Lower bounds from smaller clusters, for d p p̄ π⁻

Four point charges move in continuous three-dimensional space, with H = Σ pᵢ²/2mᵢ + Σᵢ<ⱼ qᵢqⱼ/rᵢⱼ and ħ = 1. Particles 1 to 4 are d, p, p̄, π⁻, with charges +1, +1, −1, −1 and masses 17.75, 8.88, 8.88, 1.321 in muon masses, so that energies are in muonic hartree. Only Coulomb forces act, and nothing decays. E is the bottom of the spectrum, at zero total momentum. Labels such as 13 name groups of particles. Bound E by splitting H.

Bounds are rounded outwards (lower ones down, upper ones up), with the hydrogen molecules' inverse masses and each ν in the sums over pairs rounded down. Gaps, and percentages of them, come from the printed numbers.

If H is split into pieces, E is at least the sum of their ground energies. An attraction −g/r with kinetic energy νk²/2, where the momentum k is conjugate to the separation, has the ground energy −g²/(2ν). An isolated pair has ν = 1/mᵢ + 1/mⱼ:
attracting pairs | g | ν | energy alone
13 | 1 | 1/17.75 + 1/8.88 | −2.959
14 | 1 | 1/17.75 + 1/1.321 | −0.6147
23 | 1 | 1/8.88 + 1/8.88 | −2.22
24 | 1 | 1/8.88 + 1/1.321 | −0.5750

Drop the repulsions (12, 34) and divide each particle's kinetic energy equally among its attractions. Rounded down, the pairs get ν₁₃ = 0.08447; ν₁₄ = 0.4066; ν₂₃ = 0.1126; ν₂₄ = 0.4348, so E ≥ −½[1/0.08447 + 1/0.4066 + 1/0.1126 + 1/0.4348] ≥ −12.740. Better, particle 1 gives all to 13; 2 gives all to 23; 3 gives 0.75 to 13 and 0.25 to 23; 4 gives 0.5 to 14 and 0.5 to 24. Then ν₁₃ = ν₂₃ = 0.1407; ν₁₄ = ν₂₄ = 0.3785, and E ≥ −½[2 × 1/0.1407 + 2 × 1/0.3785] ≥ −9.750.

At zero total momentum p₁ can be eliminated, and any combination Σcₙpₙ with cⱼ − cᵢ = 1 (and c₁ = 0) is conjugate to the separation of i and j. A semidefinite program picks
k₁₃ = 0.587p₂ + p₃ + 0.372p₄, ν₁₃ = 0.1542
k₁₄ = 0.089p₂ + 0.046p₃ + p₄, ν₁₄ = 0.438
k₂₃ = −0.738p₂ + 0.262p₃ − 0.221p₄, ν₂₃ = 0.1936
k₂₄ = −0.123p₂ − 0.026p₃ + 0.877p₄, ν₂₄ = 0.446
To three decimals, Σνk² is 0.169p₂² + 0.169p₃² + 0.812p₄² + 0.113p₂·p₃ + 0.112p₂·p₄ + 0.112p₃·p₄, and twice the kinetic energy is 0.169p₂² + 0.169p₃² + 0.813p₄² + 0.113p₂·p₃ + 0.113p₂·p₄ + 0.113p₃·p₄. Unrounded, the latter minus the former is positive semidefinite. So E ≥ −½[1/0.1542 + 1/0.438 + 1/0.1936 + 1/0.446] ≥ −8.088.

A triple can also keep part of a repulsion. Each takes a positive part of the kinetic form, which fixes its three ν (rounded here, with their shares of the isolated values; the rest of each is spent in triples that lack that pair). Its energy is at least inf (hφ)/φ for its Hamiltonian h and any φ > 0 (Barta). Here log φ is a polynomial of 255 terms in compactified distances, and Bernstein expansions verify the infimum. With optimized shares:
134: potential −0.34/r₁₃ − 0.74/r₁₄ + 0.66/r₃₄, with ν₁₃ = 0.05896 (35%), ν₁₄ = 0.27152 (33%), ν₃₄ = 0.14423 (17%). Its pair 14 alone would have −1.008, and the triple is above −1.0149.
234: potential −0.19/r₂₃ − 0.54/r₂₄ + 0.34/r₃₄, with ν₂₃ = 0.05713 (25%), ν₂₄ = 0.34206 (39%), ν₃₄ = 0.16174 (19%). Its pair 24 alone would have −0.4262, and the triple is above −0.4291.
123: potential −0.66/r₁₃ − 0.81/r₂₃ + 0.84/r₁₂, with ν₁₃ = 0.1097 (65%), ν₂₃ = 0.1652 (73%), ν₁₂ = 0.0492 (29%). Its pair 13 alone would have −1.985, and the triple is above −2.0073.
124: potential −0.26/r₁₄ − 0.46/r₂₄ + 0.16/r₁₂, with ν₁₄ = 0.3638 (45%), ν₂₄ = 0.4035 (46%), ν₁₂ = 0.0010 (0.59%). Its pair 24 alone would have −0.2622, and the triple is above −0.3468.
So E ≥ −1.0149 − 0.4291 − 2.0073 − 0.3468 ≥ −3.799.

Alternatively, keep all six forces. At each distance R of its nuclei, a hydrogen molecule's electrons lie above the clamped curve W(R), which includes 1/R and is bounded below separately. Let −ε(s) be the resulting lower bound on the nuclear motion sk²/2 + W, so that ε(0) = 1.1746. Let 3 and 4 play the molecule's electrons, with an inverse mass of at least a = 0.1126, and keep only the relative motion of 1 and 2, whose inverse masses, rounded down, add up to ν = 0.16893. Scaling gives s = ν/a ≥ 1.5, and E ≥ −ε/a = −1.0118/0.1126 ≥ −8.986. Better, give a share θ of the whole potential to this molecule, with a = 0.1126, and the rest to a second, of opposite charges, in which 1 and 2 play the electrons, with inverse mass b = 0.05633. What is left lets the nuclei vibrate with s = (0.16893 − 2b)/a ≥ 0.49 and (0.8696 − 2a)/b ≥ 11. So E ≥ −1.0202θ²/a − 1.0118(1 − θ)²/b, whose maximum, near θ = 0.665, is at least −6.023. The value ε = 1.0118 isn't set by the well, but is all that is proved about W beyond R = 170.

From above, the separately calculated fragments 13 + 24 give E ≤ −3.534, which 200 correlated Gaussians don't improve. Relative to that energy:
pieces | E ≥ | gap | seconds
pairs, equal shares | −12.740 | 260% | –
pairs, tuned shares | −9.750 | 176% | –
pairs, mixed momenta | −8.088 | 129% | 0.05
triples | −3.799 | 7.5% | 110
one hydrogen molecule | −8.986 | 154% | –
two hydrogen molecules | −6.023 | 70% | –
Thus −3.799 ≤ E ≤ −3.534, from the row for triples. Triples close 94% of the gap that pairs leave.

The rest is uncertified. The triples' own trial energies add up to −3.761, so up to about 14% of their gap comes from bounding them, and the rest from the splitting. With the repulsions dropped, the best triples would give about −7.89. The last column is the loss, relative to |E|, of the best splitting without that triple and its copies.
triple | loss without it
134 | 16%
234 | 7.5%
123 | 60%
124 | 4.7%